Charge transfer with three strictly correlated electrons on 8 sites of a triangular lattice

A finite lattice model has three electrons, at most one per site. Along two unit vectors at 60°, the sites are A (1,0), B (2,0), C (0,1), D (6,0), E (6,1), F (5,2), G (6,2), H (5,3):

   A B       D
  C           E
             F G
              H

The Coulomb pair energy 36/r is rounded to w = 36, 21, 18, 14, 9, 8, 8, 7, 7, 7, 6, 6, 6, 6, 5 at squared distances r² = 1, 3, 4, 7, 16, 19, 21, 25, 27, 28, 31, 36, 37, 39, 43. For 0 ≤ x ≤ 0.8 the mean occupations are ρ = A 0.1, B x, C x, D 0.9 − x, E 0.5, F 0.4, G 0.8 − x, H 0.3. A plan is a mixture of configurations (lists of occupied sites) with these means, and V(x) is the least mean repulsion of any plan.

The pair energies are
   B  C D  E  F  G  H
A 36 36 7  6  7  6  6
B    21 9  8  8  7  7
C       6  6  6  5  6
D         36 21 18 14
E            36 36 21
F               36 36
G                  36

Lower bounds. For a potential u on the sites, let c be the least of repulsion minus summed u over the 56 configurations. Averaging over a plan gives V(x) ≥ c + Σ u_i ρ_i(x), a line of slope u_B + u_C − u_D − u_G. Each u below is optimal at the stated x, and a configuration that attains c is in brackets.
1. At x = 0, u = (1, 4, 0, 43, 61, 46, 58, 39) has c = 48 − 120 = −72 (AEG) and Σuρ = 145.8 − 97x, so V ≥ 73.8 − 97x.
2. At x = 0.8, u = (1, 4, 0, 2, 8, 8, 4, 1) has c = 27 − 4 = 23 (ADH) and Σuρ = 12.6 − 2x, so V ≥ 35.6 − 2x.
3. Lines 1 and 2 cross at x ≈ 0.40, where u = (2, 5, 0, 29, 43, 46, 42, 30) has c = 35 − 77 = −42 (ADF) and Σuρ = 108.8 − 66x, so V ≥ 66.8 − 66x.
4. Lines 1 and 3 cross at x ≈ 0.23, where u = (1, 4, 0, 39, 57, 46, 45, 30) has c = 49 − 104 = −55 (AEF) and Σuρ = 127.1 − 80x, so V ≥ 72.1 − 80x.
5. Lines 2 and 3 cross at x ≈ 0.49, where u = (2, 5, 0, 3, 17, 20, 16, 4) has c = 35 − 25 = 10 (ADF) and Σuρ = 33.4 − 14x, so V ≥ 43.4 − 14x.
6. Lines 3 and 4 cross at x ≈ 0.38, where u = (1, 4, 0, 39, 54, 46, 42, 30) has c = 49 − 101 = −52 (AEF) and Σuρ = 123.2 − 77x, so V ≥ 71.2 − 77x.
7. Lines 2 and 5 cross at x = 0.65, where u = (1, 4, 0, 2, 17, 17, 13, 1) has c = 49 − 35 = 14 (AEF) and Σuρ = 27.9 − 11x, so V ≥ 41.9 − 11x.

Upper bounds. At both ends, and wherever the highest line changes, a plan attains it:
x = 0: 0.4 DFG + 0.2 DEG + 0.2 DEH + 0.1 AEG + 0.1 DGH costs 0.4·75 + 0.2·90 + 0.2·71 + 0.1·48 + 0.1·68 = 73.8.
Lines 1 and 4, x = 1.7/17 = 0.1: 0.4 DFG + 0.3 DEH + 0.1 AEG + 0.1 BEG + 0.1 CDG costs 0.4·75 + 0.3·71 + 0.1·48 + 0.1·51 + 0.1·29 = 64.1.
Lines 4 and 6, x = 0.9/3 = 0.3: 0.3 CDG + 0.2 BEF + 0.2 DFG + 0.1 AEH + 0.1 BEH + 0.1 DEH costs 0.3·29 + 0.2·52 + 0.2·75 + 0.1·33 + 0.1·36 + 0.1·71 = 48.1.
Lines 6 and 3, x = 4.4/11 = 0.4: 0.3 CDG + 0.2 BEF + 0.2 BEH + 0.1 AEH + 0.1 CDF + 0.1 DFG costs 0.3·29 + 0.2·52 + 0.2·36 + 0.1·33 + 0.1·33 + 0.1·75 = 40.4.
Lines 3 and 5, x = 23.4/52 = 0.45: 0.3 CDG + 0.2 BEF + 0.2 BEH + 0.15 CDF + 0.1 AEH + 0.05 BFG costs 0.3·29 + 0.2·52 + 0.2·36 + 0.15·33 + 0.1·33 + 0.05·51 = 37.1.
Lines 5 and 7, x = 1.5/3 = 0.5: 0.3 CDG + 0.2 BEF + 0.2 BEH + 0.1 AEH + 0.1 BCF + 0.1 CDF costs 0.3·29 + 0.2·52 + 0.2·36 + 0.1·33 + 0.1·35 + 0.1·33 = 36.4.
Lines 7 and 2, x = 6.3/9 = 0.7: 0.3 BCF + 0.2 BCE + 0.2 BEH + 0.1 AEH + 0.1 CDF + 0.1 CDG costs 0.3·35 + 0.2·35 + 0.2·36 + 0.1·33 + 0.1·33 + 0.1·29 = 34.2.
x = 0.8: 0.4 BCF + 0.3 BCE + 0.1 AEH + 0.1 BEH + 0.1 CDH costs 0.4·35 + 0.3·35 + 0.1·33 + 0.1·36 + 0.1·26 = 34.
Mixing neighbouring plans attains it in between, so V is exact throughout. Its greatest sag below its end-to-end chord is 14.31, and relative to that the largest gap was 38% with 2 lines, 15% with 3, 14% with 4 and 3.1% with 5 or 6.

At a kink two potentials are optimal, so their difference stops a combination of counts n from fluctuating:
x | slope | in every optimal plan
0.1 | −97 → −80 | 13n(G) + 9n(H) + 4n(DE) = 17, and also n(GH) = 1
0.3 | −80 → −77 | n(EG) = 1
0.4 | −77 → −66 | n(AB) − 10n(D) − 11n(E) = −10, and also n(DE) = 1
0.45 | −66 → −14 | n(ABC) = 1
0.5 | −14 → −11 | 3n(CE) + 2n(ABD) = 5
0.7 | −11 → −2 | n(EFG) = 1
For any bias b between −66 and −14, V(x) − bx is least at x = 0.45.